Effective mass along ∇x from the ground state's density, in a hexagonal lattice with plane group p3

In the infinite continuum, H = −∇² + (∇²√ρ)/√ρ has ground state √ρ, where

ρ = 1 + 0.08 C₁ − 0.15 C₂ + 0.25 C₃
C₁ = cos(2x − y) + cos(x − 2y) + cos(x + y)
C₂ = sin(2x − y) − sin(x − 2y) − sin(x + y)
C₃ = sin 2x − sin 2y − sin(2x − 2y)

The coordinates are the phases of the reciprocal basis vectors, in which ∇² = ∂x² + ∂x∂y + ∂y². For small k along ∇x the lowest band is φ|k|². Bound φ = m/m*, which is also a mean-field condensate's superfluid fraction at this density.

Bounds are rounded outwards (lower ones down, upper ones up). Percentages come from the printed numbers.

For periodic u, the state √ρ exp(iκ(x + u)) has energy κ²J, where J = ⟨ρ|∇(x + u)|²⟩ is a mean over the cell. The best u is exact to order κ², so φ = min J. Subdividing the cell proves 0.16 ≤ ρ ≤ 1.89, so φ ≥ 0.16. By Cauchy–Schwarz, any conserved current also gives a lower bound. A uniform one gives φ ≥ 1/⟨1/ρ⟩ ≥ 0.79. At fixed x, ρ averages to 1 + 0.25 sin 2x, so the best u(x) gives the harmonic mean of that, φ ≤ 0.969.

Any u has a residual r = ∇·ρ∇(x + u), and correcting it would lower J by exactly ⟨r (−∇·ρ∇)⁻¹ r⟩. Replacing ρ there by its extremes puts the minimum between J − R/0.16 and J − R/1.89, where R = ⟨r (−∇²)⁻¹ r⟩. These 40 waves are needed, with −∇²f = tf:

wave | t | mean square
f₁ = cos(2x − y) | 3 | 1/2
f₂ = sin(2x − y) | 3 | 1/2
f₃ = cos(x + y) | 3 | 1/2
f₄ = sin(x + y) | 3 | 1/2
f₅ = cos 2x | 4 | 1/2
f₆ = cos(2x − 2y) | 4 | 1/2
f₇ = cos 2y | 4 | 1/2
f₈ = cos(x − y) | 1 | 1/2
f₉ = sin(x − y) | 1 | 1/2
f₁₀ = cos y | 1 | 1/2
f₁₁ = sin y | 1 | 1/2
f₁₂ = cos(x − 2y) | 3 | 1/2
f₁₃ = sin(x − 2y) | 3 | 1/2
f₁₄ = sin(2x − 2y) | 4 | 1/2
f₁₅ = sin 2y | 4 | 1/2
f₁₆ = sin(3x − y) | 7 | 1/2
f₁₇ = cos(3x − 2y) | 7 | 1/2
f₁₈ = sin(3x − 2y) | 7 | 1/2
f₁₉ = sin(2x + y) | 7 | 1/2
f₂₀ = sin(2x − 3y) | 7 | 1/2
f₂₁ = cos(x + 2y) | 7 | 1/2
f₂₂ = sin(x + 2y) | 7 | 1/2
f₂₃ = sin(x − 3y) | 7 | 1/2
f₂₄ = cos 3x | 9 | 1/2
f₂₅ = sin 3x | 9 | 1/2
f₂₆ = cos(3x − 3y) | 9 | 1/2
f₂₇ = sin(3x − 3y) | 9 | 1/2
f₂₈ = cos 3y | 9 | 1/2
f₂₉ = sin 3y | 9 | 1/2
f₃₀ = cos(4x − 2y) | 12 | 1/2
f₃₁ = sin(4x − 2y) | 12 | 1/2
f₃₂ = cos(2x + 2y) | 12 | 1/2
f₃₃ = sin(2x + 2y) | 12 | 1/2
f₃₄ = cos(4x − y) | 13 | 1/2
f₃₅ = sin(4x − y) | 13 | 1/2
f₃₆ = sin(4x − 3y) | 13 | 1/2
f₃₇ = cos(3x + y) | 13 | 1/2
f₃₈ = sin(3x + y) | 13 | 1/2
f₃₉ = sin(x + 3y) | 13 | 1/2
f₄₀ = sin 4x | 16 | 1/2

∇x·∇C₁ = −1.5 f₂ − 1.5 f₄, ∇x·∇C₂ = 1.5 f₁ − 1.5 f₃ and ∇x·∇C₃ = 2 f₅ − f₆ − f₇. So u = 0 has r = −0.225 f₁ − 0.12 f₂ + 0.225 f₃ − 0.12 f₄ + 0.5 f₅ − 0.25 f₆ − 0.25 f₇ and R = 0.225²×(1/2)/3 + 0.12²×(1/2)/3 + 0.225²×(1/2)/3 + 0.12²×(1/2)/3 + 0.5²×(1/2)/4 + 0.25²×(1/2)/4 + 0.25²×(1/2)/4 ≈ 0.06855, giving 0.571 ≤ φ ≤ 0.964, which gains nothing from below. Next vary u in f₁, f₃ and f₅.

−∇·(C₁∇f₁) = (3/4) f₃ + (3/4) f₁₂ + (9/4) f₂₄ + (9/4) f₂₆ + 3 f₃₀
−∇·(C₂∇f₁) = (3/4) f₄ + (3/4) f₁₃ − (9/4) f₂₅ − (9/4) f₂₇ + 3 f₃₁
−∇·(C₃∇f₁) = −(3/2) f₁₉ + (3/2) f₂₀ + 3 f₃₅ − 3 f₃₆
−∇·(C₁∇f₃) = (3/4) f₁ + (3/4) f₁₂ + (9/4) f₂₄ + (9/4) f₂₈ + 3 f₃₂
−∇·(C₂∇f₃) = −(3/4) f₂ + (3/4) f₁₃ + (9/4) f₂₅ + (9/4) f₂₉ − 3 f₃₃
−∇·(C₃∇f₃) = −(3/2) f₁₆ − (3/2) f₂₃ + 3 f₃₈ − 3 f₃₉
−∇·(C₁∇f₅) = (1/2) f₈ + (1/2) f₁₀ + 2 f₁₇ + 2 f₂₁ + (7/2) f₃₄ + (7/2) f₃₇
−∇·(C₂∇f₅) = (1/2) f₉ − (1/2) f₁₁ − 2 f₁₈ + 2 f₂₂ + (7/2) f₃₅ − (7/2) f₃₈
−∇·(C₃∇f₅) = f₁₄ + f₁₅ − 3 f₃₁ − 3 f₃₃ + 4 f₄₀

With coefficients c₁, c₃ and c₅, J = 1 + 0.225 c₁ − 0.225 c₃ − 0.5 c₅ + 1.5 c₁² + 0.06 c₁c₃ + 1.5 c₃² + 2 c₅². Near its minimum, u = −0.08 f₁ + 0.08 f₃ + 0.12 f₅ has J ≈ 0.952 and
r = 0.0102 f₁ − 0.129 f₂ − 0.0102 f₃ − 0.129 f₄ + 0.02 f₅ − 0.25 f₆ − 0.25 f₇ − 0.0048 f₈ + 0.009 f₉ − 0.0048 f₁₀ − 0.009 f₁₁ − 0.03 f₁₄ − 0.03 f₁₅ + 0.03 f₁₆ − 0.0192 f₁₇ − 0.036 f₁₈ − 0.03 f₁₉ + 0.03 f₂₀ − 0.0192 f₂₁ + 0.036 f₂₂ + 0.03 f₂₃ + 0.054 f₂₅ + 0.0144 f₂₆ + 0.027 f₂₇ − 0.0144 f₂₈ + 0.027 f₂₉ + 0.0192 f₃₀ + 0.054 f₃₁ − 0.0192 f₃₂ + 0.054 f₃₃ − 0.0336 f₃₄ + 0.123 f₃₅ − 0.06 f₃₆ − 0.0336 f₃₇ − 0.123 f₃₈ + 0.06 f₃₉ − 0.12 f₄₀.
Then R ≈ 0.0246 (its largest parts being 32% from f₆, 32% from f₇ and 11% from f₂), so 0.79 ≤ φ ≤ 0.94. The best u has the symmetry of ∇x·∇ρ, and all such waves up to a cutoff give:

symmetrized waves in u | J ≤ | φ ≥ | φ ≤ | width/(1 − φ) | time
18 with t ≤ 4 | 0.931 | 0.895 | 0.928 | 42% | 7 ms
42 with t ≤ 12 | 0.928 | 0.903 | 0.926 | 30% | 1 ms
96 with t ≤ 27 | 0.9228 | 0.9200 | 0.9226 | 3.3% | 1 ms
222 with t ≤ 61 | 0.92211 | 0.92193 | 0.92209 | 0.21% | 12 ms
378 with t ≤ 103 | 0.922062 | 0.922037 | 0.922060 | 0.030% | 15 ms

So 1.084528 ≤ m*/m ≤ 1.084556. Second order in ρ − 1 gives 1 − 0.06855, which is provably too high, by about 12% of 1 − φ.

Changing the modulation gives:

ρ | second order | certified φ
1 + 0.04 C₁ − 0.075 C₂ + 0.125 C₃ | 0.9829 | [0.9823, 0.9824]
1 − 0.04 C₁ + 0.075 C₂ − 0.125 C₃ | 0.9829 | [0.9826, 0.9827]
1 − 0.15 C₂ + 0.25 C₃ | 0.9363 | [0.9304, 0.9305]
1 + 0.08 C₁ + 0.25 C₃ | 0.9483 | [0.9441, 0.9442]
1 + 0.08 C₁ − 0.15 C₂ | 0.9783 | [0.9766, 0.9767]